Magnetization curves of an Ising model on the trillium lattice, with J₁ and J₂

The infinite trillium lattice has sites (2,1,−1), (0,0,0), (−1,2,1), (1,−1,2), repeated with periods (4,0,0), (0,4,0) and (0,0,4), with metric R² = x² + y² + z². Each site has a spin σ = ±1, and H = Σ J σᵢσⱼ, counting each pair once, with couplings labelled by symmetry class.

class | R² | example | pairs per site
1 | 6 | (2,1,−1) to (0,0,0) | 3
2 | 14 | (0,0,0) to (3,2,1) | 6

Bound the least energy per site E₀ at each magnetization M from 0 to 1, for (J₁, J₂) = (5, 2), (5, −1), (2, 1), (1, 1) and (−5, 3).

With spatial averages M = ⟨σ⟩ and C = ⟨σᵢσⱼ⟩, the energy per site is E = 3J₁C₁ + 6J₂C₂. An inequality that holds in every state of a small cluster can be averaged over all the cluster's symmetry images. That makes it a linear constraint on these moments in any configuration, periodic or not. Below, a, b, c, … are the values on a cluster's sites, in order, and brackets give the classes of their pairs. Coexisting domains of two structures attain the chord between their points (M, E). Kanamori's method proves a chord to be E₀ by writing E minus the chord as a sum of nonnegative terms.

For (5, 2), E = 15C₁ + 12C₂. A search of periodic cells suggests these structures, with moments (M, C₁, C₂):
I: σ = −1 only where z ≡ 1 mod 2 (4-site cell); (0, −1/3, −1/3); E = −9
II: σ = −1 only where z ≡ 0 mod 3 (12-site cell); (1/3, −1/3, 1/9); E = −11/3
III: σ = −1 only where x ≡ 0 mod 4 (4-site cell); (1/2, 0, 0); E = 0
IV: σ = +1 everywhere; (1, 1, 1); E = 27

On the equilateral triangle a (−2,1,−1), b (0,0,0), c (−1,2,1) [all pairs in class 1], ⟨(a+b+c)²⟩ = 3 + 6C₁ ≥ 1, as the sum is odd, so L₁ = 1 + 3C₁ ≥ 0.
On the tetrahedron a (0,0,0), b (3,2,1), c (1,3,2), d (2,1,3) [bc, bd, cd in class 1; ab, ac, ad in 2], ⟨(a+b+c+d−1)²⟩ = 5 − 8M + 6C₁ + 6C₂ ≥ 1, so L₂ = 2 − 4M + 3C₁ + 3C₂ ≥ 0.
Chord I–II is exact, as E − (16M − 9) = L₁ + 4L₂ ≥ 0.
On (2,1,−1), (0,0,0) [in class 1], L₃ = ⟨(1−a)(1−b)⟩ = 1 − 2M + C₁ ≥ 0.
Chord II–III is exact, as E − (22M − 11) = 4L₂ + 3L₃ ≥ 0.
On (0,0,0), (3,2,1) [in class 2], L₄ = ⟨(1−a)(1−b)⟩ = 1 − 2M + C₂ ≥ 0.
Chord III–IV is exact, as E − (54M − 27) = 15L₃ + 12L₄ ≥ 0.

So in a field, with energy E − hM, M = 0 for 0 < h < 16, M = 1/3 for 16 < h < 22, M = 1/2 for 22 < h < 54 and M = 1 for h > 54. A linear program at fixed M also bounds E₀, starting from the range that the one-site moment leaves each term alone (Fréchet's inequalities). The table gives its bound at the M of I, II and III as larger clusters are admitted, and the worst gap there, relative to the 9 by which I beats a random arrangement with the same M, which has E = 0.

M | 0 | 1/3 | 1/2 | gap
each term alone (Fréchet) | −27 | −9 | 0 | 200%
plus L on ≤ 3 sites | −17 | −9 | 0 | 89%
plus L on ≤ 4 sites | −9 | −11/3 | 0 | 0

For (5, −1), E = 15C₁ − 6C₂. The candidates are:
V: σ = −1 only where 2x + y + z ≡ 0, 1, 3 mod 8 (8-site cell); (0, −1/3, 1/3); E = −7
II: M = 1/3, E = −17/3
IV: M = 1, E = 9

On the sites of L₂, ⟨(b+c+d−a−1)²⟩ = 5 − 4M + 6C₁ − 6C₂ ≥ 1, so L₅ = 2 − 2M + 3C₁ − 3C₂ ≥ 0.
Chord V–II is exact, as E − (4M − 7) = 3L₁ + 2L₅ ≥ 0.
Chord II–IV is exact, as E − (22M − 13) = 9L₃ + 2L₅ ≥ 0.
So M = 0 for 0 < h < 4, M = 1/3 for 4 < h < 22 and M = 1 for h > 22. At M = 0 the linear program's bound, with Fréchet's inequalities always kept, drops from −7 to −10 without L₁ and −11 without L₅. No other single L matters there.

For (2, 1), E = 6C₁ + 6C₂. The candidates are:
I: M = 0, E = −4
III: M = 1/2, E = 0
IV: M = 1, E = 12

Chord I–III is exact, as E − (8M − 4) = 2L₂ ≥ 0.
Chord III–IV is exact, as E − (24M − 12) = 6L₃ + 6L₄ ≥ 0.
So M = 0 for 0 < h < 8, M = 1/2 for 8 < h < 24 and M = 1 for h > 24. At M = 0 the linear program's bound drops from −4 to −8 without L₂. No other single L matters there.

For (1, 1), E = 3C₁ + 6C₂. The candidates are:
I: M = 0, E = −3
VI: σ = −1 only at (2,1,−9), (2,1,−5), (2,1,−1), (0,0,0), (0,4,0), (−5,−2,1), (−1,−2,1), (3,10,1), (0,0,4), with periods (4,0,4), (0,4,4), (8,8,−8) (24-site cell); (1/4, 0, −1/3); E = −2
III: M = 1/2, E = 0
IV: M = 1, E = 9

On (1,3,−2), (0,0,0), (3,2,1) [all pairs in class 2], (a+b+c)² ≥ 1 gives L₆ = 1 + 3C₂ ≥ 0.
Chord I–VI is exact, as E − (4M − 3) = L₂ + L₆ ≥ 0.
On (4,0,0), (−1,−2,1), (1,3,2) [ac in a further class 4, with R² = 22; ab, bc in a further class 5, with R² = 30], (a−b+c)² ≥ 1 gives 1 + C₄ − 2C₅ ≥ 0. On the tetrahedron a (2,1,−1), b (0,0,0), c (3,−2,1), d (1,3,2) [ab in 1; ac, ad, bc, bd in 2; cd in 5], ⟨(a+b+c+d−1)²⟩ = 5 − 8M + 2C₁ + 8C₂ + 2C₅ ≥ 1, so 2 − 4M + C₁ + 4C₂ + C₅ ≥ 0. On a (1,−1,−2), b (1,3,−2), c (0,0,0), d (4,0,0), e (3,2,1) [ac, de in 1; ad, bc, be, ce in 2; ab, cd in a further class 3, with R² = 16; ae, bd in 4], ⟨(b+c+e−a−d)²⟩ = 5 − 4C₁ + 8C₂ − 4C₃ − 4C₄ ≥ 1, so 1 − C₁ + 2C₂ − C₃ − C₄ ≥ 0. On a (2,−3,−1), b (0,0,0), c (4,0,0), d (3,2,1), e (1,−1,2) [be, cd in 1; ab, ac, ae, bd, ce, de in 2; bc in 3; ad in 5], ⟨(a+b+c+d+e−2)²⟩ = 9 − 20M + 4C₁ + 12C₂ + 2C₃ + 2C₅ ≥ 1, so 4 − 10M + 2C₁ + 6C₂ + C₃ + C₅ ≥ 0. Adding these four cancels C₃, C₄ and C₅ and leaves 8 − 14M + 2C₁ + 12C₂ ≥ 0, or L₇ = 4 − 7M + C₁ + 6C₂ ≥ 0.
Chord VI–III is not proved: E − (8M − 55/13) = (11/13)L₂ + (9/13)L₄ + (6/13)L₇ ≥ 0 falls 3/13 short, at moments (5/13, 1/13, −3/13) for which no structure was found.
Chord III–IV is exact, as E − (18M − 9) = 3L₃ + 6L₄ ≥ 0.
So M = 0 for 0 < h < 4 and M = 1 for h > 18. This leaves out the structures next to an unproved chord. At M = 0 the linear program's bound drops from −3 to −4 without L₆. No other single L matters there.

For (−5, 3), E = −15C₁ + 18C₂. The candidates are:
VII: σ = −1 only where y + z ≡ 0, 3, 5 mod 8 (8-site cell); (0, 1/3, −1/3); E = −11
VIII: σ = −1 only where y − z ≡ 0, 2, 6, 9, 12 mod 16 (16-site cell); (1/4, 1/6, −1/3); E = −17/2
IX: σ = −1 only where y + z ≡ 1, 7 mod 8 (8-site cell); (1/2, 1/3, 0); E = −5
IV: M = 1, E = 3

On the tetrahedron a (2,1,−1), b (0,0,0), c (−1,2,1), d (1,−1,2) [ab, bc, bd in 1; ac, ad, cd in 2], ⟨(a−b+c+d−1)²⟩ = 5 − 4M − 6C₁ + 6C₂ ≥ 1, so L₈ = 2 − 2M − 3C₁ + 3C₂ ≥ 0.
Chord VII–VIII is exact, as E − (10M − 11) = L₆ + 5L₈ ≥ 0.
On a cluster of 11 sites, optimized weights (not listed), checked on all 2¹¹ states, give L₉ = 15 − 26M − 2C₁ + 21C₂ ≥ 0.
Chord VIII–IX is not proved: E − (14M − 61/5) = (3/20)L₄ + (49/10)L₈ + (3/20)L₉ ≥ 0 falls 1/5 short, at moments (2/5, 1/5, −1/5) for which no structure was found.
Chord IX–IV is exact, as E − (16M − 13) = 3L₄ + 5L₈ ≥ 0.
So M = 0 for 0 < h < 10 and M = 1 for h > 16. This leaves out the structures next to an unproved chord. At M = 0 the linear program's bound drops from −11 to −12 without L₆ and −21 without L₈. No other single L matters there.

The searches whose results were kept took 1 s.